The ground-state spin of Ni₁₇ as a ring of 17 with third-neighbour bonds

All 17 sites are Ni²⁺ (s = 1). H = Σ J Sᵢ·Sⱼ over 34 bonds (model values, cm⁻¹):
J = 20 on 1–4, 1–15, 2–5, 2–16, 3–6, 3–17, 4–7, 5–8, 6–9, 7–10, 8–11, 9–12, 10–13, 11–14, 12–15, 13–16, 14–17
J = 4 on the path 1–2–…–17, 1–17
Without diagonalizing, which total spin from 0 to 17 has the least energy E(S)? M is the total Sᶻ.

Bounds are rounded outwards (lower ones down, upper ones up). Differences and the percentage come from the printed bounds.

Lieb–Mattis fails on the loop 1–2–3–6–9–12–15–1, with its 7 antiferromagnetic bonds. A best collinear state turns 2, 3, 4, 8, 9, 10, 14, 15 down and frustrates 12 bonds, for an energy −408 + 2×64 = −280 and |M| = 1. A matrix-product state certifies E(0) ≤ −480.74. Any sector with a lower bound above that is out.

Split H − 48M into solvable pieces and their symmetry images, whose minima add up to a lower bound. S(A) sums the spins on the sites A, and a ⊗ b → c gives the sizes of two spins and of their sum. M′ is a piece's own M:
  16 S₁·S₄ − 16M′ is least at 1 ⊗ 1 → 0: 16×(−2) − 16×0 = −32 [17 images]
  2 S(1,3)·S(4,17) − 4M′ is least at 2 ⊗ 2 → 1: 2×(−5) − 4×1 = −14 [17 images]
Bonds in several pieces get their full J: 2×2 = 4 on 1–2; 16 + 2×2 = 20 on 1–4 (and bonds equivalent by symmetry). The pieces' fields total 2×16 + 4×4 = 48 on every site. The sum is −17×32 − 17×14 = −782, so at M = S, E(S) ≥ −782 + 48S. That reaches −480.74 at S ≈ 6.28, and excludes S ≥ 7.

A moment bound minimizes ⟨H⟩ requiring only ⟨O†O⟩ ≥ 0 for spin polynomials O of a given degree (at degree 3, scalars and vectors on connected sites), and that S² acts as S(S+1) in the moments used. Optimality adds two facts about a sector's lowest state: ⟨[H, Sᵢ·Sⱼ×Sₖ]⟩ = 0, and ⟨[O, [H, O]]⟩ ≥ 0 for O = Σ c Sᵢ·Sⱼ. Certified bounds on E(S) (costs are for S = 0), with a dash where one wasn't run:
S | multiplets | degree 1 (8 moments, <0.1 s) ≥ | degree 2 (332, 0.4 s) ≥ | + optimality (332, 0.9 s) ≥ | + degree 3 (2349, 17 s) ≥ | trial ≤
0 | 625,992 | −711.84 | −494.65 | −491.37 | −484.33 | −480.74
1 | 1,730,787 | −706.55 | −489.61 | −486.03 | −478.84 | −468.71
2 | 2,448,816 | −695.98 | −479.05 | – | – | –
3 | 2,677,704 | −680.12 | −462.21 | – | – | –
4 | 2,469,624 | −658.97 | −439.03 | – | – | –
5 | 1,983,696 | −632.54 | −409.47 | – | – | –
6 | 1,406,886 | −600.82 | −373.58 | – | – | –
The spins not listed are already excluded.

Degree 1 removes none; degree 2 removes S = 2 to 6; optimality removes none; degree 3 removes S = 1. E(0) is enclosed to 3.59 cm⁻¹ (0.75% of 480.74). So the ground state has S = 0, and not the collinear 1. The lowest level of another spin lies between −479.05 + 480.74 = 1.69 and −468.71 + 484.33 = 15.62 cm⁻¹ higher.

Uncertified, symmetrized ⟨Sᵢ·Sⱼ⟩ at S = 0 in the last relaxation (trial state in brackets), for one bond of each symmetry class: −0.57 (−0.49) on 1–2, −1.31 (−1.32) on 1–4.